The third electron miniband of a CdTe/CdMgTe superlattice with four layers in 14 nm

At zero in-plane momentum, an electron's envelope u(z) has H = −(d/dz) p (d/dz) + V, with p = (38.1/m) meV nm² for a relative mass m. These model layers repeat without end:

layer | material | d (nm) | V (meV) | m
1 | Cd0.7Mg0.3Te | 1.5 | 360 | 0.12
2 | CdTe | 7 | 0 | 0.1
3 | Cd0.7Mg0.3Te | 1.5 | 360 | 0.12
4 | CdTe | 4 | 0 | 0.1

Enclose miniband 3 for all Bloch vectors, in meV.

All bounds are rounded outwards (lower ones down, upper ones up). Widths, gaps and percentages come from the printed bounds.

A free (Neumann) cut lets u jump, so it can only lower the levels. A hard (Dirichlet) one forces u = 0, and can only raise them. Neither leaves any dependence on the Bloch vector. Cutting all four interfaces leaves boxes with levels V + p(jπ/d)², from j = 0 if free and j = 1 if hard. Here p ≈ 317.50, 381.00, 317.50, 381.00 and pπ²/d² ≈ 1392.7, 76.741, 1392.7, 235.02. Rounded outwards, the free levels start 0, 0, 76, 235 and the hard ones 77, 236, 307, 691.

Cutting through the middles of layers 1 and 3 leaves two wells.

between layers | lowest free levels ≥ | lowest hard levels ≤
1 and 3 | 34.9, 141.2, 322.4 | 52.2, 209.0, 471.2
3 and 1 | 69.5, 285.5 | 124.9, 502.0

Sorted, these put miniband 3 in [141.2, 209.0] and miniband 4 above 285.5, which proves a gap between them.

Each level is certified by a count. A layer's solution with end values u and w gives ⟨H − E⟩ = a(u² + w²) − 2buw, where q = √(|E − V|/p), a = pq cot qd and b = pq/sin qd (hyperbolic if E < V). Adding these forms gives an exact Schur complement, a cyclic matrix in which neighbouring interfaces couple by −b (the last by +b if u is antiperiodic). So the levels below E number Σ ⌊qd/π⌋, over layers with E > V, plus that matrix's negative pivots (Wittrick–Williams).

By Floquet theory the bottom of miniband 3 is the third periodic level. At E = 164.3, with p and q unrounded in the later columns:

layer | E − V | q | qd | a | b
1 | −195.7 | 0.7851 | 1.178 | 301.52 | 169.64
2 | 164.3 | 0.6567 | 4.597 | 29.05 | −251.88
3 | −195.7 | 0.7851 | 1.178 | 301.52 | 169.64
4 | 164.3 | 0.6567 | 2.627 | −442.24 | 508.11

From the interface before layer 1, the diagonal is −140.72, 330.57, 330.57, −140.72 and the corner entry −508.11. These rounded entries have pivots −141, 535, 212, 3.4, of the same signs as the exact ones, so the count is 1 + 1 = 2 and the bottom is above 164.3.

The top of miniband 3 is the third antiperiodic level. At E = 185.8:

layer | E − V | q | qd | a | b
1 | −174.2 | 0.7407 | 1.111 | 292.35 | 173.66
2 | 185.8 | 0.6983 | 4.888 | −47.29 | −270.23
3 | −174.2 | 0.7407 | 1.111 | 292.35 | 173.66
4 | 185.8 | 0.6983 | 2.793 | −732.81 | 779.61

From the interface before layer 1, the diagonal is −440.46, 245.06, 245.06, −440.46 and the corner entry 779.61. These rounded entries have pivots −440, 314, 12.1, −47.5, of the same signs as the exact ones, so the count is 1 + 2 = 3 and the top is below 185.8.

Bisecting on the same count gives the levels for each choice of cut:

cut at | bottom ≥ | top ≤ | excess over the last row's width | time
every interface | 76 | 307 | 981% | –
every barrier | 141.2 | 209.0 | 217% | 0.2 s
middle of layer 1 only | 156.3 | 192.0 | 67% | 57 ms on average
middle of layer 2 only | 97.7 | 185.8 | 312% | –
middle of layer 3 only | 156.3 | 192.0 | 67% | –
middle of layer 4 only | 97 | 305 | 874% | –
no cut | 164.37 | 185.73 | – | 50 ms

The free cut in layer 1 loses about 8.1 at the bottom. Adding γu² just after it and subtracting γu² just before it changes nothing in the uncut crystal, but makes the bound 162.32 at γ = 87, 164.37 at γ = 170 and 149.30 at γ = 350 meV nm. These γ are chosen from the uncut crystal's edge state, as about half, once and twice its p(du/dz)/u ≈ 173 there.

With no cut, the bottom is also at most 164.38 and the top at least 185.72, so the width lies in [21.34, 21.36]. Miniband 2 ends in [97.74, 97.75], so the gap below lies in [66.62, 66.64]. Miniband 4 starts in [304.95, 304.96], so the gap above lies in [119.22, 119.24].